The equation of state of the extended Hubbard model on the chain

Spin-½ electrons move on an infinite one-dimensional lattice. The bonds are j–(j+1). Each site has two bonds.

  H = Σ_bonds [−t T_ij + V n_i n_j] + Σ_sites U d_i,

with T_ij = Σ_σ (c†_iσ c_jσ + h.c.), n_i = n_i↑ + n_i↓ and d_i = n_i↑ n_i↓. Here t = 1, V = 1.5 and U = 3. Let e(n) be the ground-state energy per site at n electrons per site. What do bounds on it prove about the chemical potential, the charge gap at n = 1 and phase separation?

Bounds are rounded outwards (lower ones down, upper ones up), and the lines' intercepts down. Percentages come from the printed numbers.

Lower bounds come from Anderson's argument. In a symmetry-averaged state equivalent terms have equal means, so one cell of H − μ Σ n_i has the same mean as any cluster operator h with the same total coefficient for each type of term. That mean is at least the lowest level of h over all particle numbers. The coefficients are optimized on the sites 0 1 2 3, and then on 0 1 2 3 4 5 6 7, there with T_ij and S_i·S_j allowed on further pairs (S_i the spin at i), in 9 s a point. Upper bounds are from matrix-product states of bond dimension up to 56. The gap between the two is given relative to the energy that the upper bound gains over uncorrelated sites, filled at random so as to minimize just the on-site terms.

At n = 1, with sites numbered from 1 as listed, the coefficients on four sites, at μ = 5, round to
  h = −0.5(T_12 + T_34)/2 − 0.5 T_23 + 0.49(d_1 + d_4)/2 + 2.51(d_2 + d_3)/2 + 0.75(n_1 n_2 + n_3 n_4)/2 + 0.75 n_2 n_3 − 1.25(n_1 + n_4)/2 − 3.75(n_2 + n_3)/2.
With 0, 1, 2, … electrons the lowest levels are about 0.00, −2.41, −3.90, −4.32, −4.613, −4.577, −4.41, −3.16, −1.00. The proved minimum gives e ≥ −4.6127 + 5 = 0.3873.

The table's other lower bounds, including all those on 8 sites, come from separate certificates that are not shown. Unless stated otherwise, what follows uses the better lower bound in each row. Each certificate holds at every density, as a line of slope μ below e(n).
n | lower bound, 4 sites | lower bound, 8 sites | upper bound | uncorrelated sites | gap | the better bound's line
1/3 | −0.5862 | −0.5496 | −0.5342 | 0.1667 | 2.2% | −0.248 − 0.905n
1/2 | −0.6931 | −0.6016 | −0.5730 | 0.3750 | 3.0% | −0.7181 + 0.233n
2/3 | −0.5169 | −0.4407 | −0.4097 | 0.6667 | 2.9% | −1.4741 + 1.55n
1 | 0.3873 | 0.5395 | 0.5842 | 1.5000 | 4.9% | −4.0905 + 4.63n
4/3 | 2.4831 | 2.5593 | 2.5903 | 3.6667 | 2.9% | −7.3741 + 7.45n
3/2 | 3.8069 | 3.8984 | 3.9270 | 4.8750 | 3.0% | −9.1606 + 8.706n
5/3 | 5.4138 | 5.4504 | 5.4658 | 6.1667 | 2.2% | −11.0596 + 9.906n
Exactly, e(0) = 0 and e(2) = 9.

Since e is convex, its slopes on either side of n lie between those of any chords to a lower and a higher density. The best chords give:
  n = 1/3: μ ≥ (−0.5496 − 0)/(1/3) ≥ −1.65 and μ ≤ (−0.5730 + 0.5496)/(1/6) ≤ −0.14
  n = 1/2: μ ≥ (−0.6016 + 0.5342)/(1/6) ≥ −0.41 and μ ≤ (−0.4097 + 0.6016)/(1/6) ≤ 1.16
  n = 2/3: μ ≥ (−0.4407 + 0.5730)/(1/6) ≥ 0.79 and μ ≤ (0.5842 + 0.4407)/(1/3) ≤ 3.08
  n = 1: μ ≥ (0.5395 + 0.4097)/(1/3) ≥ 2.84 and μ ≤ (2.5903 − 0.5395)/(1/3) ≤ 6.16
  n = 4/3: μ ≥ (2.5593 − 0.5842)/(1/3) ≥ 5.92 and μ ≤ (3.9270 − 2.5593)/(1/6) ≤ 8.21
  n = 3/2: μ ≥ (3.8984 − 2.5903)/(1/6) ≥ 7.84 and μ ≤ (5.4658 − 3.8984)/(1/6) ≤ 9.41
  n = 5/3: μ ≥ (5.4504 − 3.9270)/(1/6) ≥ 9.14 and μ ≤ (9 − 5.4504)/(1/3) ≤ 10.65
The charge gap at n = 1, the jump of the slope, is at most 6.16 − 2.84 = 3.32. Chords cannot show that it is positive.

If two densities coexist, e is linear between them. That rules out these pairs, and any that enclose them:
  0 and 1/2: mixed with weights 1/3 and 2/3, they have energy at least −0.4011, but e(1/3) ≤ −0.5342;
  1/3 and 2/3: mixed with weights 1/2 and 1/2, they have energy at least −0.4952, but e(1/2) ≤ −0.5730;
  1/2 and 1: mixed with weights 2/3 and 1/3, they have energy at least −0.2213, but e(2/3) ≤ −0.4097;
  2/3 and 4/3: mixed with weights 1/2 and 1/2, they have energy at least 1.0593, but e(1) ≤ 0.5842;
  1 and 3/2: mixed with weights 1/3 and 2/3, they have energy at least 2.7787, but e(4/3) ≤ 2.5903;
  4/3 and 5/3: mixed with weights 1/2 and 1/2, they have energy at least 4.0048, but e(3/2) ≤ 3.9270;
  3/2 and 2: mixed with weights 2/3 and 1/3, they have energy at least 5.5989, but e(5/3) ≤ 5.4658.

At a given μ the density minimizes e − μn. A line a + sn and a trial value Φ of e − μn then require a + (s − μ)n ≤ Φ.
  At μ = 1.5 the state with n = 2/3 reaches −1.4097, so n ≥ (−1.4097 + 0.7181)/(0.233 − 1.5) ≥ 0.54 and n ≤ (−1.4097 + 4.0905)/(4.63 − 1.5) ≤ 0.86.
  At μ = 3.5 the state with n = 1 reaches −2.9158, so n ≥ (−2.9158 + 1.4741)/(1.55 − 3.5) ≥ 0.73 and n ≤ (−2.9158 + 4.0905)/(4.63 − 3.5) ≤ 1.04.
  At μ = 5.5 the state with n = 1 reaches −4.9158, so n ≥ (−4.9158 + 4.0905)/(4.63 − 5.5) ≥ 0.94 and n ≤ (−4.9158 + 7.3741)/(7.45 − 5.5) ≤ 1.27.
  At μ = 7.5 the state with n = 4/3 reaches −7.4097, so n ≥ (−7.4097 + 4.0905)/(4.63 − 7.5) ≥ 1.15 and n ≤ (−7.4097 + 9.1606)/(8.706 − 7.5) ≤ 1.46.